Temple and Schur bounds for Fe₄ as a square

All 4 sites are Fe³⁺ (s = 5/2). H = Σ J Sᵢ·Sⱼ over 4 bonds (model values, cm⁻¹):
J = 20 on 1–4
J = 15 on 2–3
J = 11 on 1–2, 3–4
Bound E(S), the lowest energy of total spin S, and find the ground state's spin.

Bounds are rounded outwards (lower ones down, upper ones up), and the squared elements w and the terms of Schur's sum are rounded up. Errors and differences come from the printed numbers.

With S(…) summing spins, H is H₀ = 11 S(1,3)·S(2,4) plus V = 9 S₁·S₄ + 4 S₂·S₃. If S(1,3) and S(2,4) have spins a and b, H₀ has Kambe's levels ε = −5.5 a(a+1) − 5.5 b(b+1) + 5.5 S(S+1). Piece by piece,
  9 S₁·S₄ ≥ −9×(5/2)×(5/2 + 1) = −78.75
  4 S₂·S₃ ≥ −4×(5/2)×(5/2 + 1) = −35
So V ≥ −78.75 − 35 = −113.75.

By Weyl, a sector's nth level is at least its nth ε − 113.75; ρ is this bound for n = 2. Its first Kambe state has ⟨H⟩ = η ≥ E, where each bond of V adds J × projection factors × the dot product of the groups it joins. V's squared elements w to other states follow from 6j symbols, and only nonzero ones are listed. Temple gives E ≥ η − Σw/(ρ − η) if η < ρ. The Schur complement gives E ≥ L if L < ρ and Σ w/(ε − 113.75 − L) ≤ η − L.

S = 0, 6 multiplets: (a, b) = (5, 5) at ε = −330, (4, 4) at −220, (3, 3) at −132, (2, 2) at −66, …
  η = −330 + 9×(1/2)×(1/2)×(−30) + 4×(1/2)×(1/2)×(−30) = −427.5, and ρ = −333.75.
  To (4, 4) at −220: w = (9 + 4)²×275/144 < 322.8
  Temple: E ≥ −427.5 − 322.8/93.75 ≥ −430.95.
  Schur: L = −430.83 works, as 322.8/97.08 ≤ 3.326 ≤ 3.33.

S = 1, 15 multiplets: (a, b) = (5, 5) at ε = −319, (4, 5) at −264, (5, 4) at −264, (4, 4) at −209, …
  η = −319 + 9×(1/2)×(1/2)×(−29) + 4×(1/2)×(1/2)×(−29) = −413.25, and ρ = −377.75.
  To (4, 5) at −264: w = (9 − 4)²×3/8 = 9.375
  To (5, 4) at −264: w = (9 − 4)²×3/8 = 9.375
  To (4, 4) at −209: w = (9 + 4)²×11/6 < 309.9
  Temple: E ≥ −413.25 − 328.65/35.5 ≥ −422.51.
  Schur: L = −417.02 works, as 9.375/39.27 + 9.375/39.27 + 309.9/94.27 ≤ 0.239 + 0.239 + 3.288 = 3.766 ≤ 3.77.

Diagonalization certifies −429.79623 ≤ E(0) ≤ −429.79622. Errors from that upper end, relative to η − E ≈ −427.5 + 429.79622 = 2.29622, with Schur and Ritz keeping the lowest Kambe states exactly:
  Weyl: ≥ −443.75 (608%)
  Temple: ≥ −430.95 (50%)
  1 state: ≥ −430.83 (45%), ≤ −427.5 (100%)
  2 states: ≥ −429.823 (1.2%), ≤ −429.729 (2.9%)
  3 states: ≥ −429.79679 (0.025%), ≤ −429.7946 (0.071%)
Second-order perturbation theory, −427.5 − 322.8/110 ≈ −430.43, is too low by 28% of η − E.

For other spins Weyl gives E(2) ≥ −410.75 from (5, 5), E(3) ≥ −377.75 from (5, 5), E(4) ≥ −333.75 from (5, 5), and no less for the rest. So S = 0 is lowest, by between −417.02 + 429.79622 = 12.77622 and −413.25 + 429.79623 = 16.54623 cm⁻¹.